A parabolic quantum dot with Rashba coupling in a magnetic field

An electron in the continuum plane has H = ½π² + 1.125r² + 0.25(σ_xπ_y − σ_yπ_x), with π = p + 2(−y, x) for a field B = 4, Pauli matrices σ and ħ = m = e = 1. Enclose E, the lowest level with J = L_z + σ_z/2 = −3/2.

Bounds, including intermediate ones, are rounded outwards (lower ones down, upper ones up). Relative gaps and percentages come from the printed numbers.

The Fock–Darwin frequencies are Ω = √(2.25 + 4) = 2.5 and Ω ± B/2 = 4.5 and 0.5. With n₊ and n₋ circular quanta, L_z = n₊ − n₋ and the energy is 2.5 + 4.5n₊ + ½n₋. The coupling raises n₊ while turning ↑ to ↓, with the squared element (0.25·4.5)²(n₊ + 1)/2.5 = 0.50625(n₊ + 1), and raises n₋ while turning ↓ to ↑, with 0.00625(n₋ + 1). The sector is a chain with energies aᵢ and bonds bᵢ from i to i + 1:
i | n₊, n₋, spin | aᵢ | bᵢ²
0 | 0, 1, ↓ | 3 | 0.0125
1 | 0, 2, ↑ | 3.5 | 0.50625
2 | 1, 2, ↓ | 8 | 0.01875
3 | 1, 3, ↑ | 8.5 | 1.0125
4 | 2, 3, ↓ | 13 | 0.025
5 | 2, 4, ↑ | 13.5 | 1.51875

Read as a gauge field, the coupling costs 0.0625, and the diamagnetic inequality gives H ≥ 1.5 − 0.0625 = 1.4375. Completing a square on each mode instead leaves 2.5 − 0.1125 for ↑ and 2.5 − 0.0125 for ↓, so H ≥ 2.3875.

Cutting the chain gives upper bounds. For lower bounds, Cauchy–Schwarz trades each bond b of the tail for shifts −w and −b²/w of its two sites. If the tail then stays above ε, there are at most as many levels below ε as negative pivots dᵢ = aᵢ − ε − bᵢ²/dᵢ₊₁.

Keep 3 sites, with w alternating between 0.0035 and 0.11 from b₂ on. Site 3 becomes 8.5 − 0.11 − 0.01875/0.0035 ≥ 3.0328571, and site 4 becomes 13 − 0.0035 − 1.0125/0.11 ≥ 3.7919545. Every two sites these rise by 3.2 and 0.40. At ε = 2.9708245:
  d₂ = 5.0291755 − 0.0035 ≈ 5.0256755
  d₁ = 0.5291755 − 0.50625/5.0256755 ≈ 0.42844277
  d₀ = 0.0291755 − 0.0125/0.42844277 ≈ 0.000000075
With no negative pivots, E ≥ 2.9708245. The plain cut at ε = 2.9708291 has
  d₂ = 5.0291709
  d₁ = 0.5291709 − 0.50625/5.0291709 ≈ 0.428508184
  d₀ = 0.0291709 − 0.0125/0.428508184 ≈ −0.000000071
With one negative pivot, E ≤ 2.9708291.

Keep 4 sites, with w alternating between 0.11 and 0.0024 from b₃ on. Site 4 becomes 13 − 0.0024 − 1.0125/0.11 ≥ 3.793054545, and site 5 becomes 13.5 − 0.11 − 0.025/0.0024 ≥ 2.973333333. Every two sites these rise by 0.40 and 2.4. At ε = 2.970824621:
  d₃ = 5.529175379 − 0.11 ≈ 5.419175
  d₂ = 5.029175379 − 0.01875/5.419175 ≈ 5.025715443
  d₁ = 0.529175379 − 0.50625/5.025715443 ≈ 0.4284434522
  d₀ = 0.029175379 − 0.0125/0.4284434522 ≈ 0.00000000023
With no negative pivots, E ≥ 2.970824621. The plain cut at ε = 2.970824710 has
  d₃ = 5.52917529
  d₂ = 5.02917529 − 0.01875/5.5292 ≈ 5.0257842
  d₁ = 0.52917529 − 0.50625/5.0257842 ≈ 0.428444741
  d₀ = 0.02917529 − 0.0125/0.428444741 ≈ −0.0000000010
With one negative pivot, E ≤ 2.970824710.

In exact arithmetic, with gaps relative to the oscillator energy 2.5:
sites | first w | lower | upper | relative gap | seconds
1 | 0.03 | 2.969 | 3.001 | 0.013 | 0.03
2 | 0.11 | 2.9702 | 2.9762 | 0.0024 | 0.03
3 | 0.0035 | 2.9708245 | 2.9708291 | 1.8e-6 | 0.04
4 | 0.11 | 2.970824621 | 2.970824710 | 3.6e-8 | 0.04

The eigenstate's weights on sites 0 to 3 are about 0.9350, 0.0636, 0.0013 and 8.1e-7 (uncertified). They give ⟨σ_z⟩ ≈ −0.873. Second-order perturbation theory from site 0 gives 3 − 0.0125/0.5 ≈ 2.97500, which is above the best upper bound by 0.17% of 2.5.

The lowest level at six values of J:
J | without the coupling | lower | upper
3/2 | 7 | 6.78519 | 6.78520
1/2 | 2.5 | 2.39015 | 2.39016
−1/2 | 2.5 | 2.48490 | 2.48491
−3/2 | 3 | 2.97082 | 2.97083
−5/2 | 3.5 | 3.45757 | 3.45758
−7/2 | 4 | 3.94502 | 3.94503
Of these, J = 1/2 is the lowest. Any other J has n₊ ≥ 2 or n₋ ≥ 4, so its quanta carry at least 2. Completing squares with a share 0.25 of that energy absorbs the coupling, and leaves at least 2.5 + 0.75·2 + min(−0.1125/0.25, −0.0125/0.25) ≥ 3.550, so J = 1/2 is the ground state.